Temple's bound with a proved gap for a 16-site piece of the square lattice in the Hubbard model

The sites, with one orbital each, lie on a square grid:

 1   2   3
 4   5   6   7
 8   9  10  11  12
13  14      15  16

The 22 nearest-neighbour bonds are 1–2–3, 4–5–6–7, 8–9–10–11–12, 13–14, 15–16, 1–4, 2–5, 3–6, 4–8, 5–9, 6–10, 7–11, 8–13, 9–14, 11–15 and 12–16. The Hamiltonian is H = −t Σ hᵢⱼ + U Σ nᵢ↑nᵢ↓, where hᵢⱼ = Σσ (c†ᵢσ cⱼσ + h.c.) hops along a bond. Here t = 1 and U = 6, so energies are in units of t.

With four electrons and total spin 0, this finite lattice model has 5,440 multiplets, with energies E₀ ≤ E₁ ≤ …. We bound E₀ from both sides, using only products of the Hamiltonian with vectors.

Bounds are rounded outwards: lower ones (including Temple's ρ) down, and upper ones (the mean energies) up. Differences and percentages come from the printed numbers.

Temple's inequality says that a state with mean energy m and variance σ² gives E₀ ≥ m − σ²/(ρ − m), provided that m < ρ ≤ E₁. It follows from ⟨(H − E₀)(H − ρ)⟩ ≥ 0. A Ritz value for E₁ is an upper bound, so it can't serve as ρ. But the repulsion is positive, so no level Eⱼ falls as U grows, and at U = 0 all are known. The one-electron levels are ±3.0723, ±2.3273, ±1.9219, ±1.5211, ±0.7979, ±0.6244, ±0.3326 and 0 (twice). Listing their occupations from the lowest up, the free singlets begin:

level | occupations | energy
E₀ | 22 | −10.7992
E₁ | 211 | −10.3938
E₂ | 2101 | −9.9930
E₃ | 202 | −9.9884
E₄ | 121 | −9.6488
E₅ | 2011 | −9.5876

The free E₁ gives ρ = −10.394, but at U = 6 the best trial state has m = −9.8899302, which is above it. So start from E₄ ≥ −9.649 and raise U in steps, with the start and the steps planned from the numerical low spectrum up to the final U. Eⱼ ≥ x means that at most j levels lie below x, so finding i of them in a window under x leaves at most j − i below the window, there and at all larger U. Residuals verify each value to 10⁻⁴ (0.04 s in all, without the planning).

U | known | eigenvalues found below that | conclusion
1.15 | E₄ ≥ −9.649 | −9.6541, −9.6827 | E₂ ≥ −9.683
5.1 | E₂ ≥ −9.683 | −9.6881 | E₁ ≥ −9.689

So ρ = −9.689 is valid at U = 6, whereas such a chain from E₂ is estimated to end near −10.00. The trial states are Lanczos vectors grown from the free ground singlet, which has Σ⟨nᵢ↑nᵢ↓⟩ = 0.00377 + 0.00847 + 0.00177 + 0.01974 + 0.04279 + 0.02371 + 0.01307 + 0.01474 + 0.02632 + 0.02206 + 0.09891 + 2×0.01707 + 0.00185 + 0.00194 + 0.00878 = 0.32206, and so m ≈ −10.7992 + 6×0.32206. The tridiagonal matrix begins with −8.87, 1.38, 5.37, 4.66, 2.02 on its diagonal and 3.06, 4.04, 8.68, 5.39 beside it. Lehmann's bound is Temple's for the vector of the same Krylov space that makes it highest. Widths are shares of the 1.02 that m gains in all.

Lanczos steps | m ≥ E₀ | σ² | ρ − m | Temple | width | Lehmann | width
0 | −8.866 | 9.39 | −0.823 | no bound | – | no bound | –
1 | −9.712716 | 1.1546 | 0.023716 | −58.4 | 4773% | −57.4 | 4675%
2 | −9.7957 | 0.447 | 0.1067 | −14.0 | 412% | −13.0 | 314%
3 | −9.844 | 0.152 | 0.155 | −10.83 | 97% | −10.53 | 67%
4 | −9.8617 | 0.0894 | 0.1727 | −10.38 | 51% | −10.15 | 28%
6 | −9.878 | 0.0189 | 0.189 | −9.978 | 9.8% | −9.932 | 5.3%
8 | −9.882 | 0.00909 | 0.193 | −9.930 | 4.7% | −9.900 | 1.8%
10 | −9.8851 | 0.00868 | 0.1961 | −9.930 | 4.4% | −9.8938 | 0.85%
12 | −9.8876 | 0.00578 | 0.1986 | −9.917 | 2.9% | −9.8920 | 0.43%
15 | −9.88936 | 0.001775 | 0.20036 | −9.8983 | 0.88% | −9.8908 | 0.14%
20 | −9.88990 | 0.000141 | 0.20090 | −9.89061 | 0.070% | −9.89011 | 0.021%
25 | −9.8899302 | 0.0000016 | 0.2009302 | −9.889939 | 0.00086% | −9.889935 | 0.00047%

Taking E₀ ≈ −9.8899302, after six steps the upper bound is off by 0.012 and Temple's by 0.088. The inequality allows the admixed states to sit at ρ, 0.201 above E₀, while their typical excitation energy σ²/(m − E₀) is 0.0189/0.012 ≈ 1.6. The numerical E₁ ≈ −9.633 in place of ρ would narrow Temple's last bracket by a factor of 1.28. Temple's last bound is −9.889939, and Lehmann's best gives −9.889935 ≤ E₀ ≤ −9.8899302. This singlet is nondegenerate, with the next at least 0.2009302 higher.